Raising a lower bound with cutting planes, one fixed square at a time: 5 electrons in 5 orbitals of CH₃CH₂···H···OCHO with H1 1.49 Å from C2 and 1.09 Å from O9

The reacting complex CH₃CH₂···H···OCHO, with H1 1.49 Å from C2 and 1.09 Å from O9, in a straight line. Bond lengths in Å: C10–H12 1.10. We keep 5 electrons in 5 localized ROHF/6-31G orbitals of the doublet, and freeze the other 36. Filled in the mean field: 1 = σ(H1–O9), 2 = σ(C10–H12). Half filled: 3 = sp(C2). Empty: 4 = σ*(C10–H12), 5 = σ*(C2–H1–O9).

Let a_p and b_p remove an up and a down electron from orbital p, and E_pq = a_p†a_q + b_p†b_q. Then H = Σ h_pq E_pq + ½ Σ (pq|rs) (E_pq E_rs − δ_qr E_ps) is defined by these rounded integrals, with h_pq = h_qp and (pq|rs) = (qp|rs) = (rs|pq). Any others are set to zero. That can drop small repulsion integrals, apart from their mean field, which we add to h. With that and the rounding, this H is only a model of the active space. Energies are in millihartree.
h11 = −2501, h22 = −2125, h33 = −1444, h44 = −1198, h55 = −1313, h12 = 41, h13 = 119, h14 = −14, h15 = −49, h23 = −8, h24 = −121, h25 = 15, h34 = −3, h35 = 254, h45 = 10
(11|11) = 760, (11|22) = 252, (11|33) = 366, (11|44) = 255, (11|55) = 641, (22|22) = 702, (22|33) = 167, (22|44) = 641, (22|55) = 219, (33|33) = 508, (33|44) = 167, (33|55) = 434, (44|44) = 636, (44|55) = 220, (55|55) = 650
(12|12) = 2, (13|13) = 60, (14|14) = 5, (15|15) = 152, (23|23) = 4, (24|24) = 157, (25|25) = 3, (34|34) = 3, (35|35) = 87, (45|45) = 3
(11|13) = −99, (11|14) = 35, (11|15) = 39, (11|23) = 12, (11|24) = 40, (11|25) = −20, (11|34) = −16, (11|35) = −124, (11|45) = 14, (22|12) = −12, (22|13) = −34, (22|14) = −19, (22|15) = 28, (22|23) = −32, (22|24) = 22, (22|25) = 22, (22|34) = 17, (22|35) = −38, (22|45) = −7, (33|12) = 6, (33|13) = 48, (33|14) = 10, (33|15) = −22, (33|23) = 21, (33|24) = 18, (33|25) = −6, (33|34) = −11, (33|35) = 69, (44|12) = −10, (44|13) = −34, (44|14) = −18, (44|15) = 27, (44|23) = −30, (44|25) = 20, (44|34) = 18, (44|35) = −38, (44|45) = −8, (55|12) = 7, (55|13) = −23, (55|14) = 28, (55|15) = −48, (55|23) = 17, (55|24) = 31, (55|25) = −20, (55|34) = −13, (55|35) = −68, (55|45) = 5
(12|13) = 5, (12|15) = −10, (12|24) = −8, (12|35) = 2, (13|14) = −7, (13|15) = −68, (13|23) = 4, (13|24) = −6, (13|34) = 2, (13|35) = 49, (13|45) = −8, (14|15) = 5, (14|23) = 2, (14|25) = −2, (14|34) = −2, (14|35) = −8, (14|45) = 2, (15|23) = −3, (15|24) = 4, (15|25) = 5, (15|34) = −4, (15|35) = −17, (15|45) = 13, (23|24) = 8, (23|25) = −3, (23|34) = −2, (23|35) = 4, (24|25) = −5, (24|34) = −13, (24|35) = −6, (24|45) = 11, (25|35) = 6, (34|45) = −2, (35|45) = −6

E₀ is the lowest energy of this finite-basis H for 5 electrons with total spin 1/2. ⟨H⟩ is linear in the moments γ_pq = ⟨E_pq⟩ and Γ(pq|rs) = ⟨E_pq E_rs⟩ − δ_qr γ_ps, the spin-free one- and two-electron reduced density matrices (RDMs). As H is real, we can take the state to be real, with γ_pq = γ_qp and Γ(pq|rs) = Γ(rs|pq) = Γ(qp|sr). Minimizing ⟨H⟩ over all values of the moments that meet a chosen set of necessary conditions is a semidefinite program, and gives a lower bound (the variational 2-RDM method, or bootstrap).

Our operators are the excitations E_pq, the triplet excitations M_pq = √6 b_p†a_q, the singlet pairs S_pq = b_q a_p + b_p a_q, the triplet pairs T_pq = √6 a_q a_p, the hole pairs S† and T†, and c_p = √2 a_p and c†. The square roots only clear fractions. Averaging a state over all directions of its spin leaves γ and Γ unchanged, so we always do so, for trial states too. Then γ and Γ determine the averages of our operators' products. Normal ordering gives
⟨M_pq†M_rs⟩ = 3δ_pr γ_qs − Γ(qp|rs) − 2Γ(qs|rp)
⟨S_pq†S_rs⟩ = Γ(pr|qs) + Γ(ps|qr)
⟨T_pq†T_rs⟩ = Γ(pr|qs) − Γ(ps|qr)

The N-representability conditions that we impose are:
- Sum rules, two for the number of electrons and one for the total spin: Σ γ_pp = 5, Σ_r Γ(pq|rr) = 4γ_pq and Σ Γ(pq|qp) = −4.
- Box bounds: 0 ≤ γ_pp ≤ 2, 0 ≤ Γ(pp|qq) ≤ 4, and any other γ is within ±1 and Γ within ±2.
- ⟨A†A⟩ ≥ 0 for each single operator A above.
- The square O†O has ⟨O†O⟩ ≥ 0 for every real combination O of the operators in a chosen basis, so that their moment matrix ⟨A†B⟩ is positive semidefinite. It has a block for each type of operator, and the constant 1 counts as type E. Complete blocks give the P (S, T), Q (S†, T†) and G (E, M) conditions.

This H is small enough to diagonalize, so we do that first. To make a trial state, we take the main kets of the exact lowest state, and optimize and round their amplitudes. This trial state, which we don't normalize, gives an upper bound. In its kets, pq creates the singlet pair a_p†b_q† + a_q†b_p†, pp creates a_p†b_p†, and a lone p creates a_p†.
ψ = 200|11 22 3⟩ − 17|11 44 3⟩ − 15|22 55 3⟩ + 10|22 35 1⟩ − 8|22 33 5⟩ − 5|22 33 1⟩ + 4|15 22 3⟩ − 2|11 44 2⟩ − 2|22 55 1⟩ − |11 23 5⟩ + |11 33 4⟩ + |11 45 3⟩ + |12 55 3⟩ − |24 33 1⟩ − |35 44 1⟩ + |44 55 3⟩
Its energy is U ≈ −7259.500, and its correlation energy, counted from its first ket, is 32. The orbitals hold 1.98, 1.99, 1.00, 0.01 and 0.02 electrons. By the gap we mean U minus the lower bound, and by a gain or loss a rise or fall of the lower bound. We also solve with complete blocks beforehand, and use that bound and E₀ to judge our progress and decide when to stop.

We start with these operators in the basis:
Complete blocks: E, S†
The bound is then −7275.16.

Instead of enlarging the basis, we now add cutting planes: single conditions ⟨O†O⟩ ≥ 0, in which O has up to 3 terms with fixed coefficients. The most violated cut on a few operators is the lowest eigenvector of their moment matrix at the minimizer. We also try 1 − θ times that matrix plus θ times the trial state's, which favours an O that nearly annihilates ψ. The eigenvectors are scaled and rounded to integers.

If the square averages to −v at the minimizer and to s in ψ, then moving the minimizer a fraction v/(v + s) of the way to ψ satisfies the cut. So its gain has the ceiling gap × v/(v + s). At each step we search all the operators, in the basis or not, for small sets that give a violated cut, and shortlist up to ten by cheap estimates that use ψ. We make their cuts for θ = 0, 0.5, 0.8 and 0.95, and discard any that the minimizer satisfies. We try the rest by solving again, and keep the best. Those that we show or work through are picked afterwards: the winner, and a random sample that favours cuts from the same set. Choices are made before rounding, and ties or very near ties are broken arbitrarily. Gains, losses and computed bounds follow from the rounded gaps, so a very small gain or loss shows as zero. Moments, matrix entries, weights and other diagnostics are each rounded from unrounded values, so they can disagree in the last digits, or show as zero when small. Numbers are computed in floating point unless they are called proved. Proved bounds are rounded outwards, and the windows between them come from the printed numbers, as do percentages. By the minimizer we mean the optimal moments, taken near their analytic centre if they aren't unique.

Steps 1 and 2, showing only what we keep:
step | gap | θ | O | ⟨O†O⟩ | in ψ | ceiling | gain
1 | 15.66 | 0.8 | 34 M15 − 3 M51 − 2 M33 | −41 | 8.1 | 13.1 | 1.82
2 | 13.84 | 0 | S33 + S55 | −0.38 | 0.034 | 12.7 | 2.94

The dual solution is a certificate: it writes ⟨H⟩ as the bound plus nonnegative terms, such as weighted squares. A term's slack is its value in ψ, so the slacks add up to the gap and show where the bound, or ψ, falls short. In a tight certificate, an operator's square can therefore have a large weight only if the operator nearly annihilates ψ. A certificate's split into squares isn't unique, so squares that we quote in different places can come from different splits.

Step 3. The gap is 10.90. We try 15 cuts, and show 4.
Slack in each block or other part of the certificate, leaving out any that rounds to zero: single operators 1.4, E 5.5, cuts 1.5, S† 2.5.
The minimizer has γ13 = 0.07 (0.03 in ψ; coefficient 238 in ⟨H⟩, counting every term with this moment). For A = M11, B = M13 and C = M15,
⟨A†A⟩ = 3γ11 − 3Γ(11|11) = 0
⟨A†B⟩ = 3γ13 − 3Γ(11|13) = 0.034, ⟨B†B⟩ = 3γ33 − 2Γ(11|33) − Γ(13|31) = 0.03
⟨A†C⟩ = 3γ15 − 3Γ(11|15) = 0.019, ⟨B†C⟩ = 3γ35 − 2Γ(11|35) − Γ(13|51) = −0.03, ⟨C†C⟩ = 3γ55 − 2Γ(11|55) − Γ(15|51) = 0.06
In ψ, these entries are 0.0138; 0.01045, 0.0308; 0.0052, −0.0134, 0.046.
θ | O | ⟨O†O⟩ | in ψ | ceiling | gain
0 | 3A − 2B − C | −0.46 | 0.083 | 9.2 | 1.73
0.95 | 2 M11 − M13 | −0.11 | 0.044 | 7.8 | 0.81
0.95 | 8 M22 + 5 M44 − M55 | −0.56 | 0.062 | 9.8 | 0.60
0.5 | 12 S55 + 8 S33 + S11 | −2.5 | 0.89 | 8.0 | 0.40
We keep the square of 3 M11 − 2 M13 − M15. Since M15 takes an electron from the nearly empty σ*(C2–H1–O9), it nearly annihilates ψ, and its square averages to only 0.046 there.

Step 4. The gap is 9.17. We try 22 cuts, and show 6.
The minimizer has Γ(45|54) = −0.018 (0.000 in ψ; coefficient 3 in ⟨H⟩) and Γ(55|55) = 0.020 (0.011 in ψ). For A = M22, B = M55 and C = M44,
⟨A†A⟩ = 3γ22 − 3Γ(22|22) = 0
⟨A†B⟩ = −Γ(22|55) − 2Γ(25|52) = 0.013, ⟨B†B⟩ = 3γ55 − 3Γ(55|55) = 0
⟨A†C⟩ = −Γ(22|44) − 2Γ(24|42) = −0.0081, ⟨B†C⟩ = −Γ(44|55) − 2Γ(45|54) = 0.014, ⟨C†C⟩ = 3γ44 − 3Γ(44|44) = 0.0163
In ψ, these entries are 0.00074; 0, 0.0163; −0.00015, −0.00015, 0.00037.
θ | O | ⟨O†O⟩ | in ψ | ceiling | gain
0 | 2A − 2B + C | −0.18 | 0.069 | 6.6 | 0.45
0.5 | A + C − B | −0.054 | 0.017 | 7.0 | 0.48
0.8 | 3A + 2C − B | −0.17 | 0.023 | 8.1 | 0.55
0.95 | 8A + 5C − B | −0.59 | 0.062 | 8.3 | 0.61
0.95 | 40 M24 − 3 M42 | −14 | 2.0 | 8.0 | 0.16
0.8 | 6 T15 − 3 T35 + T25 | −0.42 | 0.23 | 5.9 | 0.43
We keep the square of 8 M22 + 5 M44 − M55.

Step 5. The gap is 8.56. We try 17 cuts, and show 7.
Terms with most slack, taking at most one from each block: the square of S11† − 0.59 S13† − 0.36 S15† − 0.22 S35† + … with weight 102 has 1.3; the square of M15 − 0.09 M51 − 0.06 M33 with weight 148 has 1.0.
The minimizer has Γ(24|24) = −0.192 (−0.168 in ψ; coefficient 157 in ⟨H⟩). For A = M24 and B = M42,
⟨A†A⟩ = 3γ44 − 2Γ(22|44) − Γ(24|42) = 0.0476
⟨A†B⟩ = −3Γ(24|24) = 0.577, ⟨B†B⟩ = 3γ22 − 2Γ(22|44) − Γ(24|42) = 5.93
In ψ, these entries are 0.0435; 0.505, 5.96.
θ | O | ⟨O†O⟩ | in ψ | ceiling | gain
0 | 10A − B | −0.85 | 0.21 | 6.9 | 0.13
0.5 | 11A − B | −1.0 | 0.11 | 7.7 | 0.13
0.95 | 12A − B | −1.1 | 0.10 | 7.8 | 0.10
0.5 | 11 S55 + 7 S33 + S11 | −2.7 | 0.79 | 6.6 | 0.54
0 | 10 S44 + S22 | −1.2 | 0.14 | 7.7 | 0.13
0 | 3 T15 − 2 T35 + T25 | −0.11 | 0.10 | 4.5 | 0.14
0.5 | 2 T15 − T35 | −0.029 | 0.023 | 4.8 | 0.23
We keep the square of 11 S55 + 7 S33 + S11. To see why S55 and S11 go together, note that S55|22 55 3⟩ = S11|11 22 3⟩. These kets have amplitudes −15 and 200 in ψ, so they cancel in S55 + 0.075 S11. Its square averages to 0.00060 in ψ, against 0.023 for S55 alone.

Step 6. The gap is 8.02. We try 17 cuts, and show 6.
Slack by part: single operators 0.7, E 3.4, cuts 1.8, S† 2.1.
The minimizer has Γ(35|53) = 0.007 (−0.005 in ψ; coefficient 87 in ⟨H⟩) and Γ(11|55) = 0 (0.004 in ψ). For A = T15, B = T35 and C = T25,
⟨A†A⟩ = Γ(11|55) − Γ(15|51) = 0
⟨A†B⟩ = Γ(13|55) − Γ(15|53) = 0.0100, ⟨B†B⟩ = Γ(33|55) − Γ(35|53) = 0.009
⟨A†C⟩ = Γ(12|55) − Γ(15|52) = −0.010, ⟨B†C⟩ = Γ(23|55) − Γ(25|53) = 0.002, ⟨C†C⟩ = Γ(22|55) − Γ(25|52) = 0.03
In ψ, these entries are 0.0082; 0.0081, 0.023; −0.0025, 0.000, 0.05.
θ | O | ⟨O†O⟩ | in ψ | ceiling | gain
0 | 3A − 2B + C | −0.12 | 0.10 | 4.4 | 0.18
0.5 | 4A − 2B + C | −0.18 | 0.12 | 4.8 | 0.30
0.8 | 6A − 3B + C | −0.38 | 0.23 | 5.0 | 0.38
0.95 | 2A − B | −0.031 | 0.023 | 4.6 | 0.30
0.8 | 11 M24 − M42 | −0.83 | 0.11 | 7.1 | 0.11
0 | 10 S44 + S22 | −1.0 | 0.14 | 7.0 | 0.10
We keep the square of 6 T15 − 3 T35 + T25. Since T25 takes an electron from the nearly empty σ*(C2–H1–O9), it nearly annihilates ψ, and its square averages to only 0.050 there.

Step 7. The gap is 7.64. We try 21 cuts, and show 8.
The minimizer has Γ(24|24) = −0.192 (−0.168 in ψ; coefficient 157 in ⟨H⟩). For A = M24 and B = M42,
⟨A†A⟩ = 3γ44 − 2Γ(22|44) − Γ(24|42) = 0.045
⟨A†B⟩ = −3Γ(24|24) = 0.576, ⟨B†B⟩ = 3γ22 − 2Γ(22|44) − Γ(24|42) = 5.94
In ψ, these entries are 0.0435; 0.505, 5.96.
θ | O | ⟨O†O⟩ | in ψ | ceiling | gain
0 | 10A − B | −1.1 | 0.21 | 6.4 | 0.24
0.5 | 11A − B | −1.3 | 0.11 | 7.0 | 0.25
0.95 | 12A − B | −1.4 | 0.10 | 7.1 | 0.21
0.5 | 24 M22 − 17 M11 − M31 | −8.1 | 5.0 | 4.7 | 0.06
0.8 | 4 M22 + 2 M44 − M11 | −0.11 | 0.026 | 6.2 | 0.04
0.8 | 11 M24 − M35 − M42 | −1.5 | 0.13 | 7.0 | 0.23
0.95 | 12 S44 + 2 S33 + S22 | −3.2 | 0.11 | 7.4 | 0.07
0 | 9 S44 + S22 | −1.1 | 0.26 | 6.2 | 0.17
We keep the square of 11 M24 − M42. Note that M24|11 44 3⟩ = −M42|11 22 3⟩. These kets have amplitudes −17 and 200 in ψ, so they cancel in M24 − 0.085 M42. Its square averages to 0.00068 in ψ, against 0.043 for M24 alone.

Step 8. The gap is 7.39. We try 16 cuts, and show 6.
The minimizer has Γ(11|44) = 0.013 (0.029 in ψ). For A = M11, B = M22 and C = M44,
⟨A†A⟩ = 3γ11 − 3Γ(11|11) = 0.0046
⟨A†B⟩ = −Γ(11|22) − 2Γ(12|21) = 0.0122, ⟨B†B⟩ = 3γ22 − 3Γ(22|22) = 0.0018
⟨A†C⟩ = −Γ(11|44) − 2Γ(14|41) = 0.0118, ⟨B†C⟩ = −Γ(22|44) − 2Γ(24|42) = −0.0012, ⟨C†C⟩ = 3γ44 − 3Γ(44|44) = 0.00006
In ψ, these entries are 0.014; −0.0001, 0.00074; 0, −0.00015, 0.00037.
θ | O | ⟨O†O⟩ | in ψ | ceiling | gain
0 | A − B − C | −0.044 | 0.015 | 5.5 | 0.10
0.8 | 3C + 2B − A | −0.12 | 0.019 | 6.4 | 0.09
0.95 | 9C + 4B − A | −0.36 | 0.046 | 6.6 | 0.04
0.5 | 2 M22 − M11 | −0.037 | 0.017 | 5.1 | 0.05
0.95 | 12 M44 − M11 | −0.27 | 0.067 | 5.9 | 0.01
0.8 | 11 S44 + 6 S33 + S22 | −4.8 | 0.40 | 6.8 | 0.01
We keep the square of M11 − M22 − M44.

Step 9. The gap is 7.29. We try 15 cuts, and show 6.
The minimizer has Γ(45|54) = −0.016 (0.000 in ψ; coefficient 3 in ⟨H⟩) and Γ(55|55) = 0.019 (0.011 in ψ). For A = M44 and B = M55,
⟨A†A⟩ = 3γ44 − 3Γ(44|44) = 0.00215
⟨A†B⟩ = −Γ(44|55) − 2Γ(45|54) = 0.0135, ⟨B†B⟩ = 3γ55 − 3Γ(55|55) = 0
In ψ, these entries are 0.0004; 0.000, 0.0163.
θ | O | ⟨O†O⟩ | in ψ | ceiling | gain
0 | A − B | −0.025 | 0.017 | 4.3 | 0.08
0.5 | 2A − B | −0.045 | 0.018 | 5.2 | 0.07
0.8 | 4A − B | −0.074 | 0.023 | 5.6 | 0.04
0 | T15 − T24 | −0.013 | 0.0085 | 4.4 | 0.05
0.8 | 2 T15 − T35 | −0.0059 | 0.023 | 1.49 | 0.03
0.5 | 39 T24† − 18 T15† − T35† | −4.0 | 5.6 | 3.0 | 0.01
We keep the square of M44 − M55.

Step 10. The gap is 7.21. We try 16 cuts, and show 6.
The minimizer has γ23 = 0.013 (0.001 in ψ; coefficient −16 in ⟨H⟩) and Γ(22|55) = 0.021 (0.033 in ψ). For A = M22, B = M55 and C = M23,
⟨A†A⟩ = 3γ22 − 3Γ(22|22) = 0.0029
⟨A†B⟩ = −Γ(22|55) − 2Γ(25|52) = 0.00767, ⟨B†B⟩ = 3γ55 − 3Γ(55|55) = 0
⟨A†C⟩ = 3γ23 − 3Γ(22|23) = 0.00634, ⟨B†C⟩ = −Γ(23|55) − 2Γ(25|53) = −0.00956, ⟨C†C⟩ = 3γ33 − 2Γ(22|33) − Γ(23|32) = 0.034
In ψ, these entries are 0.00074; 0, 0.0163; 0.0025, 0, 0.022.
θ | O | ⟨O†O⟩ | in ψ | ceiling | gain
0 | 2A − 2B − C | −0.079 | 0.080 | 3.6 | 0.07
0.5 | 3A − 2B − C | −0.11 | 0.079 | 4.2 | 0.08
0.8 | 6A − C − B | −0.049 | 0.035 | 4.2 | 0.04
0 | 30 M24 − 3 M42 − M31 | −3.1 | 4.8 | 2.83 | 0.04
0 | T15 − T24 | −0.014 | 0.0085 | 4.5 | 0.07
0.5 | 38 T24† − 17 T15† − T35† | −4.5 | 5.2 | 3.3 | 0.02
We keep the square of 3 M22 − 2 M55 − M23.

Step 11. The gap is 7.13. We try 16 cuts, and show 7.
The minimizer has Γ(34|34) = −0.015 (0.000 in ψ; coefficient 3 in ⟨H⟩). For A = S44, B = S33 and C = S22,
⟨A†A⟩ = 2Γ(44|44) = 0.036
⟨A†B⟩ = 2Γ(34|34) = −0.029, ⟨B†B⟩ = 2Γ(33|33) = 0.017
⟨A†C⟩ = 2Γ(24|24) = −0.375, ⟨B†C⟩ = 2Γ(23|23) = 0.00, ⟨C†C⟩ = 2Γ(22|22) = 3.96
In ψ, these entries are 0.02904; 0, 0.00903; −0.3366, 0, 3.97.
θ | O | ⟨O†O⟩ | in ψ | ceiling | gain
0 | 9A + 7B + C | −2.7 | 0.71 | 5.6 | 0.01
0.5 | 10A + 7B + C | −3.2 | 0.58 | 6.0 | 0.01
0.8 | 11A + 5B + C | −2.7 | 0.30 | 6.4 | 0.01
0.95 | 12A + 2B + C | −1.2 | 0.11 | 6.5 | 0.01
0.5 | 19 M11 − 4 M34 + M31 | −2.2 | 5.5 | 2.04 | 0.05
0 | 40 M24 − 4 M42 + M51 | −4.9 | 9.2 | 2.48 | 0.02
0.8 | 4 T24 − T15 | −0.058 | 0.013 | 5.8 | 0.04
We keep the square of 19 M11 − 4 M34 + M31.

Step 12. The gap is 7.08. We try 16 cuts, and show 8.
The minimizer has Γ(34|34) = −0.016 (0.000 in ψ; coefficient 3 in ⟨H⟩). For A = S44, B = S33 and C = S22,
⟨A†A⟩ = 2Γ(44|44) = 0.036
⟨A†B⟩ = 2Γ(34|34) = −0.031, ⟨B†B⟩ = 2Γ(33|33) = 0.018
⟨A†C⟩ = 2Γ(24|24) = −0.375, ⟨B†C⟩ = 2Γ(23|23) = 0.00, ⟨C†C⟩ = 2Γ(22|22) = 3.96
In ψ, these entries are 0.02904; 0, 0.00903; −0.3366, 0, 3.97.
θ | O | ⟨O†O⟩ | in ψ | ceiling | gain
0 | 9A + 7B + C | −2.9 | 0.71 | 5.7 | 0.01
0.5 | 10A + 7B + C | −3.4 | 0.58 | 6.0 | 0.01
0.8 | 11A + 5B + C | −2.9 | 0.30 | 6.4 | 0.01
0.95 | 12A + 2B + C | −1.3 | 0.11 | 6.5 | 0.01
0 | 13 M15 − M33 − M51 | −0.22 | 1.3 | 1.02 | 0.06
0 | T15 − T24 | −0.011 | 0.0085 | 4.0 | 0.03
0.5 | 3 T24 − 2 T15 + T35 | −0.089 | 0.025 | 5.5 | 0.05
0 | 18 T24† − 15 T15† − T35† | −2.1 | 4.0 | 2.44 | 0.02
We keep the square of 13 M15 − M33 − M51. Note that M15|22 55 3⟩ = −M51|11 22 3⟩. These kets have amplitudes −15 and 200 in ψ, so they cancel in M15 − 0.075 M51. Its square averages to 0.013 in ψ, against 0.046 for M15 alone.

Step 13. The gap is 7.02. We try 17 cuts, and show 8.
The minimizer has Γ(14|52) = −0.004 (0.000 in ψ; coefficient −4 in ⟨H⟩) and Γ(12|54) = 0.004 (0.000 in ψ; coefficient 0 in ⟨H⟩). For A = T15 and B = T24,
⟨A†A⟩ = Γ(11|55) − Γ(15|51) = 0.001
⟨A†B⟩ = Γ(12|54) − Γ(14|52) = 0.008, ⟨B†B⟩ = Γ(22|44) − Γ(24|42) = 0
In ψ, these entries are 0.00817; 0, 0.000294.
θ | O | ⟨O†O⟩ | in ψ | ceiling | gain
0 | A − B | −0.015 | 0.0085 | 4.5 | 0.04
0.5 | 2B − A | −0.031 | 0.0093 | 5.4 | 0.04
0.8 | 3B − A | −0.047 | 0.011 | 5.7 | 0.05
0.95 | 10B − A | −0.16 | 0.038 | 5.7 | 0.05
0.5 | 40 M24 − 4 M42 − M31 | −4.4 | 6.3 | 2.89 | 0.04
0 | 40 M24 − 4 M42 + M51 | −4.4 | 9.2 | 2.27 | 0.02
0 | 4 T24† − 3 T15† + T13† | −0.11 | 0.080 | 4.1 | 0.02
0 | 18 T24† − 16 T15† − T35† | −3.2 | 4.3 | 3.0 | 0.02
We keep the square of 10 T24 − T15.

Steps 14 and 15, showing only what we keep:
step | gap | θ | O | ⟨O†O⟩ | in ψ | ceiling | gain
14 | 6.97 | 0.5 | 40 M24 − 4 M42 − M31 | −4.7 | 6.3 | 3.0 | 0.04
15 | 6.93 | 0.8 | 7 S15 + S14 | −0.051 | 0.021 | 4.9 | 0.05

With 15 cuts, the bound is −7266.38 and the gap is 6.88. We stop here, because our limited search finds no candidate that gains much, though a wider one might. These are the cuts' weights in the final certificate, and what each is now worth:
step | gain when added | weight now | loss if removed now
1 | 1.82 | 0.018 | 0.00
2 | 2.94 | 0 | 0.00
3 | 1.73 | 2.9 | 0.22
4 | 0.61 | 0.48 | 0.06
5 | 0.54 | 0.24 | 0.57
6 | 0.38 | 2.3 | 0.52
7 | 0.25 | 0.43 | 0.10
8 | 0.10 | 6.7 | 0.19
9 | 0.08 | 7.7 | 0.14
10 | 0.08 | 0.72 | 0.05
11 | 0.05 | 0.090 | 0.13
12 | 0.06 | 0.55 | 0.07
13 | 0.05 | 0.55 | 0.06
14 | 0.04 | 0.020 | 0.05
15 | 0.05 | 1.7 | 0.05
Putting the cuts' terms into the basis instead (22 more operators), so that the solver can choose the coefficients, leaves a gap of 4.74.

Completing every block, which gives all of P, Q and G, would leave a gap of 2.697. Adding the T1 and T2 conditions as well, ⟨O†O + OO†⟩ ≥ 0 for every cubic O, would leave 0.443.

The sum-of-squares certificate for the conditions that we chose, rounded to rational numbers and verified in exact arithmetic, proves E₀ ≥ −7266.38.

With the trial state, we have proved −7266.38 ≤ E₀ ≤ −7259.50, a window of 6.88, or 22% of ψ's correlation energy. Our earlier diagonalization gave E₀ ≈ −7259.91, so the lower bound is off by 6.47 and the upper by 0.41.